Covering a molecule with small reduced density matrices: 8 electrons in 7 orbitals of the molecule CC1=BO1

The molecule C₂H₃BO (SMILES CC1=BO1, with its heavy atoms numbered from the left). Bond lengths in Å: C1–C2 1.47; C2–O 1.29. We keep 8 electrons in 7 localized RHF/6-31G* orbitals, and freeze the other 20. Filled in the mean field: 1 = σ(C2–O), 2 = σ(C1–C2), 3 = sp(O), 4 = π(C2–O). Empty: 5 = π*(C2–O), 6 = σ*(C1–C2), 7 = σ*(C2–O).

H = Σ h_pq E_pq + ½ Σ (pq|rs)(E_pq E_rs − δ_qr E_ps), where E_pq = a_p†a_q + b_p†b_q, and a and b annihilate up and down electrons. Our bounds are for this finite model, defined by these rounded integrals, with h_pq = h_qp, (pq|rs) = (qp|rs) = (rs|pq) and all others zero. Repulsion integrals under 15 were replaced by their mean field. All energies are in millihartree.
h11 = −5325, h22 = −3585, h33 = −4605, h44 = −4230, h55 = −3435, h66 = −2516, h77 = −3650, h12 = −87, h13 = −290, h17 = 397, h23 = −2, h24 = −4, h26 = 410, h27 = −187, h34 = −1, h36 = −37, h37 = 121, h45 = 337, h56 = 26, h57 = 19, h67 = 91
(11|11) = 884, (11|22) = 398, (11|33) = 592, (11|44) = 636, (11|55) = 533, (11|66) = 399, (11|77) = 732, (22|22) = 731, (22|33) = 272, (22|44) = 322, (22|55) = 483, (22|66) = 656, (22|77) = 456, (33|33) = 892, (33|44) = 609, (33|55) = 412, (33|66) = 273, (33|77) = 541, (44|44) = 609, (44|55) = 464, (44|66) = 320, (44|77) = 555, (55|55) = 568, (55|66) = 469, (55|77) = 553, (66|66) = 647, (66|77) = 452, (77|77) = 695
(13|13) = 30, (14|14) = 75, (15|15) = 19, (17|17) = 165, (25|25) = 36, (26|26) = 151, (27|27) = 25, (34|34) = 62, (35|35) = 26, (37|37) = 39, (45|45) = 109, (47|47) = 26, (56|56) = 30, (57|57) = 40, (67|67) = 26
(11|17) = −93, (11|26) = −93, (11|27) = 42, (11|37) = −51, (11|45) = −58, (22|17) = 83, (22|23) = −16, (22|26) = −26, (22|27) = −15, (22|37) = −35, (22|45) = 83, (33|13) = 40, (33|17) = −152, (33|26) = −39, (33|27) = 32, (33|36) = 37, (33|37) = 25, (33|45) = −162, (33|67) = −17, (44|13) = 20, (44|17) = −99, (44|26) = −60, (44|27) = 28, (44|45) = −102, (55|17) = 43, (55|26) = −109, (55|37) = −35, (55|45) = 49, (66|17) = 80, (66|37) = −35, (66|45) = 77, (77|17) = −21, (77|26) = −112, (77|27) = 25, (77|37) = −44
(13|17) = −26, (13|37) = −18, (13|45) = −19, (14|34) = 35, (14|35) = −25, (14|47) = −15, (14|57) = 39, (15|47) = 21, (17|26) = −34, (17|45) = 103, (25|56) = −31, (25|57) = 17, (26|45) = −28, (27|67) = −22, (34|35) = −38, (37|45) = −19

We want to raise a lower bound on the energy E of the lowest singlet by treating small clusters of orbitals exactly. Which clusters should they be, and how much does it matter that they agree where they overlap? The variational 2-RDM (two-electron reduced density matrix) lower bound, or bootstrap, is a semidefinite program. Its unknowns are the one- and two-body moments (expectation values), and it minimizes ⟨H⟩ under conditions that the true state meets. The moments that it finds, the minimizer, need not be those of any state. They can be taken real, and averaged over spin rotations. We start with the sum rules ⟨N⟩ = 8, ⟨E_pq N⟩ = 8⟨E_pq⟩ and ⟨S²⟩ = 0, and with ⟨O†O⟩ ≥ 0 for every O that removes two electrons (the P condition), adds two (Q) or moves one (G). At each step we try several further conditions, and keep the cheapest that gains at least half as much as the best.

For orbital 1, say, n1 = E11, m1 = 2 − n1, S1 is its spin, and z1, s1 and d1 project on zero, single and double occupation. A configuration lists the number of electrons in each orbital. The upper bound comes from a trial state, here the lowest singlet eigenvector, at −21445.833. Its main configurations, with their weights rounded down, are 2222000 96.5%, 2220200 1.0%, 1221101 0.76%, 2022020 0.49%, 2221100 0.45%, 0222002 0.26%. Numbers are computed in floating point unless they are called proved. Proved bounds are rounded outwards. Unproved energies and gains can be off by 1 in their last digit, as we round them so that they add up. Working uses the printed numbers, an expectation value given without working uses the unrounded moments, and a 0 may be a small number rounded.

Step 1. P, Q and G give −21449.219, which leaves a gap of 3.386. We show a few of the moments, rounded, in units of 10⁻⁴. We mostly pick ones that differ a lot from the trial state's, or that a test below depends on.
moment | meaning | trial state | minimizer
d6 | σ*(C1–C2) doubly occupied | 52 | 57
m2m4 | holes in σ(C1–C2) times holes in π(C2–O) | 12 | 149
m2n5 | holes in σ(C1–C2) times electrons in π*(C2–O) | 31 | 164
m2n6 | holes in σ(C1–C2) times electrons in σ*(C1–C2) | 217 | 255
S6·S7 | spin correlation of σ*(C1–C2) and σ*(C2–O) | 0 | 14
E54² | a pair from π(C2–O) to π*(C2–O) | −1987 | −2089
E51E74 | electrons from σ(C2–O) to π*(C2–O) and from π(C2–O) to σ*(C2–O) | 384 | 241
Against the trial state, the minimizer changes the terms of H that move no electrons by +6.06. Among the others, it saves most on moving two electrons from σ(C2–O) and π(C2–O) to π*(C2–O) and σ*(C2–O) (−1.74), then a pair from π(C2–O) to π*(C2–O) (−1.12), then a pair from σ(C2–O) to σ*(C2–O) (−1.12).
With K = n5 + n6 + n7 electrons excited, ⟨K(K − 1)⟩/⟨K⟩ would be 1 for double excitations alone. It is 0.98 in the trial state and 1.69 in the minimizer, whose excitations come in larger bunches.

Erdahl's T1 condition is ⟨O†O + OO†⟩ ≥ 0 for any sum O of products of three annihilators. The three-body terms cancel. T2 is like T1, but for products of a creator followed by two annihilators. The negative eigenvalues of the whole T1 matrix, over spin orbitals, add up to −759 in those units, with most weight on products of the orbitals 256 (11%), 147 (8%), 126 (6%) and 246 (5%). Those of T2 add up to −3896, led by 4†26 (4%), 2†25 (3%), 5†26 (3%) and 4†25 (2%).

To find the numbered tests, we scan thousands of simple inequalities at the minimizer, and pick a few that it breaks, favouring short ones with a large estimated gain.

(1) An odd number of electrons in σ(C1–C2), π*(C2–O) and σ*(C1–C2) leaves a net spin. With Y = m2 − n5 − n6 + 1 and T = S2 + S5 + S6, Y + 2Tz is odd, so its square is at least 1, and averaging over rotations gives 3Y² + 4T² ≥ 3.
⟨Y²⟩ = ⟨1 + 3 m2 − n5 − n6 + 2 z2 + 2 d5 + 2 d6 − 2 m2n5 − 2 m2n6 + 2 n5n6⟩ = 10000 + 3(138) − 420 − 130 + 2(68) + 2(135) + 2(57) − 2(164) − 2(255) + 2(121) = 9788
⟨T²⟩ = ⟨¾ s2 + ¾ s5 + ¾ s6 + 2 S2·S5 + 2 S2·S6 + 2 S5·S6⟩ = ¾(2) + ¾(150) + ¾(15) + 2(4) + 2(−3) + 2(−9) ≈ 109
⟨3Y² + 4T² − 3⟩ = 3(9788) + 4(109) − 30000 = −200, which is impossible. The trial state gives 20.2.

(2) W = S4·S6 − 3 S6·S7 vanishes unless σ*(C1–C2) has an unpaired electron. If only orbital 4 has one too, W ≥ −¾, and if only 7 has, W ≥ −¾. If both have, W is −½ in the quartet and ½ ± ½√13 in the doublets. So, rounding down, W ≥ −(11/8) s6.
⟨(11/8) s6 + S4·S6 − 3 S6·S7⟩ = (11/8)(15) + (−5) − 3(14) ≈ −26.4, which is impossible. The trial state gives 15.2.

We can ask that a few orbitals have a positive reduced density matrix, with only the electron numbers and spins that the other orbitals can complete. Its higher moments are new unknowns, shared with any other condition on those orbitals.
A condition's cost is its number of Lagrange multipliers: one for an equation or inequality, and r(r + 1)/2 for each spin block with r rows, which makes 3724 for P, Q and G. Its least eigenvalue is that of its matrix at the current minimizer, in the moments' units, with a row for each distinct product of operators. Its gain is the rise in the bound when we add it and solve again. A density matrix has a row for each allowed state. Higher moments are chosen to make the least eigenvalue as large as possible, even where kept conditions share them.
We rank the small sets of orbitals by an estimate of their gain, and try the leading ones and a few others.
condition | cost | least eigenvalue | gain
density matrix of {1,3,6} | 105 | −0.34 | 0.080
density matrix of {2,4,6} | 105 | −2.7 | 0.878
density matrix of {2,5,6} | 105 | −1.5 | 1.001
density matrix of {2,5,7} | 105 | −1.1 | 0.258
density matrix of {4,6,7} | 105 | −1.6 | 0.105
We keep the density matrix of {2,5,6}, and the gap falls to 2.385.

T2′ extends T2 by letting each of its two squares add its own single annihilators, on any of the same orbitals, to O. Braces limit O to some orbitals. Doublet or quartet limits O to that spin. Occupation probabilities are only the diagonal of a density matrix: each pattern of up and down electrons on the orbitals gets a nonnegative probability. Three-positivity is ⟨O†O⟩ ≥ 0 for every O with terms of degree one and three, with the three-body moments as new unknowns.
How much of that density matrix was needed? Each of these follows from it, and is tried in its place.
condition | cost | least eigenvalue | gain | part of its gain
occupation probabilities of {2,5,6} | 36 | −0.56 | 0.294 | 29%
T1 on {2,5,6} | 37 | −10 | 0.422 | 42%
quartet T2 on {2,5,6} | 45 | −6.0 | 0.206 | 21%
density matrices of {2,5}, {2,6} and {5,6} | 45 | −1.4 | 0.033 | 3%
T2′ on {2,5,6} | 606 | −13 | 0.506 | 51%
T1 on {2,5,6} plus T2′ on {2,5,6} | 643 | – | 0.786 | 79%
three-positivity on {2,5,6} | 1094 | −19 | 0.993 | 99%

Step 2.
moment | meaning | trial state | minimizer
m1n6 | holes in σ(C2–O) times electrons in σ*(C1–C2) | 6 | 53
m2n7 | holes in σ(C1–C2) times electrons in σ*(C2–O) | 10 | 81
n6n7 | electrons in σ*(C1–C2) times electrons in σ*(C2–O) | 6 | 86
S6·S7 | spin correlation of σ*(C1–C2) and σ*(C2–O) | 0 | 10
E51E74 | electrons from σ(C2–O) to π*(C2–O) and from π(C2–O) to σ*(C2–O) | 384 | 221
⟨K(K − 1)⟩/⟨K⟩ is 1.37, against 0.98 in the trial state.

(3) This tests a diagonal element of T2 on σ(C1–C2), σ*(C1–C2) and σ*(C2–O), with u = E76a2, writing (u,v) for ⟨u†v + vu†⟩.
(u,u) = ⟨n6 − ½ m2n6 + ½ m2n7 − ½ n6n7 − 2 S6·S7⟩ = 123 − ½(236) + ½(81) − ½(86) − 2(10) = −17.5, which is impossible. The trial state gives 7.5.

(4) An odd number of electrons in σ(C2–O), σ(C1–C2) and σ*(C1–C2) leaves a net spin. With Y = m1 + m2 − n6 − 1 and T = S1 + S2 + S6, Y + 2Tz is odd, so 3Y² + 4T² ≥ 3.
⟨Y²⟩ = ⟨1 − m1 − m2 + 3 n6 + 2 z1 + 2 z2 + 2 d6 + 2 m1m2 − 2 m1n6 − 2 m2n6⟩ = 10000 − 152 − 135 + 3(123) + 2(31) + 2(63) + 2(56) + 2(45) − 2(53) − 2(236) = 9894
⟨T²⟩ = ⟨¾ s1 + ¾ s2 + ¾ s6 + 2 S1·S2 + 2 S1·S6 + 2 S2·S6⟩ = ¾(90) + ¾(9) + ¾(11) + 2(5) + 2(−9) + 2(−6) = 62.5
⟨3Y² + 4T² − 3⟩ = 3(9894) + 4(62.5) − 30000 = −68, which is impossible. The trial state gives 3.8.

An independent density matrix keeps its higher moments to itself, which matters only if it has two or more orbitals in common with another.
condition | cost | least eigenvalue | gain if independent | gain
density matrix of {1,2,6} | 105 | −0.81 | 0.073 | 0.098
density matrix of {1,3,4} | 105 | −0.37 | – | 0.138
density matrix of {1,3,7} | 105 | −0.38 | – | 0.144
density matrix of {2,4,6} | 105 | −0.55 | 0.089 | 0.090
density matrix of {2,5,7} | 105 | −0.35 | 0.016 | 0.019
density matrix of {2,6,7} | 105 | −1.4 | 0.266 | 0.294
density matrix of {4,5,7} | 105 | −0.38 | – | 0.035
We keep the density matrix of {2,6,7}, and the gap falls to 2.091.

Step 3.
moment | meaning | trial state | minimizer
m4 | holes in π(C2–O) | 357 | 391
m2m4 | holes in σ(C1–C2) times holes in π(C2–O) | 12 | 57
m2n7 | holes in σ(C1–C2) times electrons in σ*(C2–O) | 10 | 49
E71² | a pair from σ(C2–O) to σ*(C2–O) | −1030 | −1086
E51E74 | electrons from σ(C2–O) to π*(C2–O) and from π(C2–O) to σ*(C2–O) | 384 | 215
⟨K(K − 1)⟩/⟨K⟩ is 1.24, against 0.98 in the trial state.

The negative eigenvalues of T1 add up to −267, led by 157 (8%), 246 (8%), 126 (7%) and 256 (6%). Those of T2 add up to −1514, led by 5†26 (3%), 2†25 (3%), 5†17 (2%) and 5†47 (2%).

condition | cost | least eigenvalue | gain if independent | gain
density matrix of {1,3,4} | 105 | −0.33 | – | 0.107
density matrix of {1,3,5} | 105 | −0.32 | – | 0.098
density matrix of {1,3,7} | 105 | −0.33 | – | 0.100
density matrix of {2,4,6} | 105 | −0.37 | 0.059 | 0.059
We keep the density matrix of {1,3,4}, and the gap falls to 1.984.

In one more step we solve with 6 conditions, but the one that we would keep narrows the gap by only 2%. We stop without it.

These three additions cost 315. Leaving out each addition in turn would lose 0.936, 0.263 and 0.107. For comparison, P, Q and G would leave 1.651 with the density matrices of all triples at a cost of 3675, or 1.148 with all of T1 at a cost of 6958, or 0.078 with all of T2′ at a cost of 74781.

For the conditions that we kept, the Lagrange multipliers write H as a constant plus terms with nonnegative expectation values (a sum-of-squares certificate, too long to print). Rounding them and the trial state, checking in exact arithmetic and rounding the result outwards proves −21447.818 ≤ E ≤ −21445.832.
Evaluating the certificate in the trial state shows where the remaining gap is, rounded so as to add up: 0.074 in P, 0.369 in Q, 1.240 in G, 0.182 in the density matrix of {2,5,6}, 0.098 in the density matrix of {2,6,7} and 0.021 in the density matrix of {1,3,4}.